Weighted Anderson clusters for a spin-(½, 1, ½, ½) Heisenberg strip with four sites and one heptagon per cell

Each cell n ∈ ℤ has spins aₙ, bₙ, cₙ and dₙ of lengths ½, 1, ½ and ½ (ħ = 1), and

H = Σₙ [aₙ·bₙ + aₙ·dₙ + dₙ·aₙ₊₁ + bₙ·cₙ + cₙ·cₙ₊₁].

Bound the ground-state energy per cell, e, by sharing each coupling among its copies in a finite cluster, equally and then optimally.

Gaps come from the printed, rounded bounds.

If the translates of K add up to H, then e is at least K's lowest level. All bounds are verified and rounded outwards. On the consecutive sites c₁, d₁, a₂, b₂, c₂, d₂ (written c₁…d₂), equal shares give

K = a₂·b₂ + a₂·d₂ + d₁·a₂ + b₂·c₂ + c₁·c₂.

The sectors of K begin at −2.373 for total spin ½ (9 multiplets), −2.700 for 3/2 (10), −0.907 for 5/2 (5) and 1.75 for 7/2 (1). So e ≥ −2.700.

On a₁…d₂, equal shares give

K = (1/2) (a₁·b₁ + a₂·b₂ + a₁·d₁ + a₂·d₂ + b₁·c₁ + b₂·c₂) + d₁·a₂ + c₁·c₂.

The lowest sectors of K begin at −2.494 for total spin 0 (19 multiplets), −2.6682 for 1 (43), −2.425 for 2 (40) and −1.534 for 3 (22). So e ≥ −2.669.

The lowest multiplet has ⟨a₁·b₁⟩ = −0.95 and ⟨a₂·b₂⟩ = −0.51; ⟨a₁·d₁⟩ = −0.13 and ⟨a₂·d₂⟩ = −0.29. To first order, moving part of a positive coupling to a copy with a higher mean raises the level, though the joint optimum need not follow this for every copy. Optimizing and rounding gives

K = 0.2 a₁·b₁ + 0.8 a₂·b₂ + 0.3 a₁·d₁ + 0.7 a₂·d₂ + d₁·a₂ + 0.4 b₁·c₁ + 0.6 b₂·c₂ + c₁·c₂.

The lowest sectors of K begin at −2.521 for total spin 0, −2.607 for 1, −2.391 for 2 and −1.947 for 3. So e ≥ −2.607. This cluster's −2.601 in the table below uses the shares before rounding.

Matrix-product states of bond dimension χ give e ≤ −2.266 (χ = 2), −2.391 (χ = 4), −2.433 (χ = 8), −2.438 (χ = 16) and −2.439 (χ = 32 to 48). For 10 of the 20 clusters tried, picked by their results, the table has the lower bound with equal shares, that level's total spin, and the bound with optimized shares. A gap is the distance to −2.439 as a fraction of |e| ≈ 2.439.

cluster | spins | states | equal shares | total spin | gap | optimized | gap | time
c₁…d₂ | 6 | 96 | −2.700 | 3/2 | 11% | −2.700 | 11% | 0.01 s
b₁…d₂ | 7 | 288 | −2.696 | ½ | 11% | −2.690 | 10% | 0.01 s
a₁…d₂ | 8 | 576 | −2.669 | 1 | 9.4% | −2.601 | 6.6% | 0.04 s
c₁…c₃ | 9 | 1152 | −2.667 | 3/2 | 9.3% | −2.547 | 4.4% | 0.1 s
c₁…d₃ | 10 | 2304 | −2.560 | 2 | 5.0% | −2.508 | 2.8% | 0.1 s
d₁…a₄ | 10 | 2304 | −2.675 | 1 | 9.7% | −2.557 | 4.8% | 0.1 s
a₁…b₃ | 10 | 3456 | −2.663 | 3/2 | 9.2% | −2.600 | 6.6% | 0.2 s
b₁…c₃ | 10 | 3456 | −2.649 | ½ | 8.6% | −2.546 | 4.4% | 0.2 s
b₁…d₃ | 11 | 6912 | −2.545 | 1 | 4.3% | −2.506 | 2.7% | 0.3 s
a₁…d₃ | 12 | 13824 | −2.553 | 3/2 | 4.7% | −2.488 | 2.0% | 0.7 s

So −2.488 ≤ e ≤ −2.439. The lower bound comes from the row a₁…d₃, whose shares are listed below. The cluster a₁…b₃, which cuts d₀·a₁, c₀·c₁ on the left and a₃·d₃, b₃·c₃, c₂·c₃ on the right, leaves an optimized gap of 0.161, which is 2.3 times the 0.069 of c₁…d₃, which cuts a₁·d₁, b₁·c₁, c₀·c₁ on the left and d₃·a₄, c₃·c₄ on the right.

On a₁…d₃, the rounded shares below, listed from left to right, prove e ≥ −2.488. At the optimum, some state of the lowest level gives all copies of a term one mean. The means are uncertified.

term | copies' means at equal shares | new shares | common mean at the optimum | trial state
aₙ·bₙ | −0.91, −0.63, −0.62 | 0.06, 0.59, 0.35 | −0.729 | −0.746
aₙ·dₙ | −0.22, −0.23, −0.35 | 0.11, 0.62, 0.27 | −0.320 | −0.314
dₙ·aₙ₊₁ | −0.46, −0.44 | 0.54, 0.46 | −0.345 | −0.314
bₙ·cₙ | −0.90, −0.80, −0.89 | 0.1, 0.71, 0.19 | −0.877 | −0.917
cₙ·cₙ₊₁ | −0.25, −0.25 | 0.44, 0.56 | −0.218 | −0.149

With coupling J on cₙ·cₙ₊₁, the cluster a₁…d₂ has these rounded best shares. The upper bounds use χ ≤ 16.

J | equal-share bound | shares of aₙ·bₙ | aₙ·dₙ | bₙ·cₙ | e ≥ | e ≤
0.25 | −2.511 | 0.1, 0.9 | 0.2, 0.8 | 0.1, 0.9 | −2.431 | −2.385
0.5 | −2.534 | 0.1, 0.9 | 0.2, 0.8 | 0.3, 0.7 | −2.461 | −2.390
1.5 | −2.905 | 0.25, 0.75 | 0.5, 0.5 | 0.5, 0.5 | −2.844 | −2.536
2 | −3.202 | 0.25, 0.75 | 0.5, 0.5 | 0.5, 0.5 | −3.143 | −2.672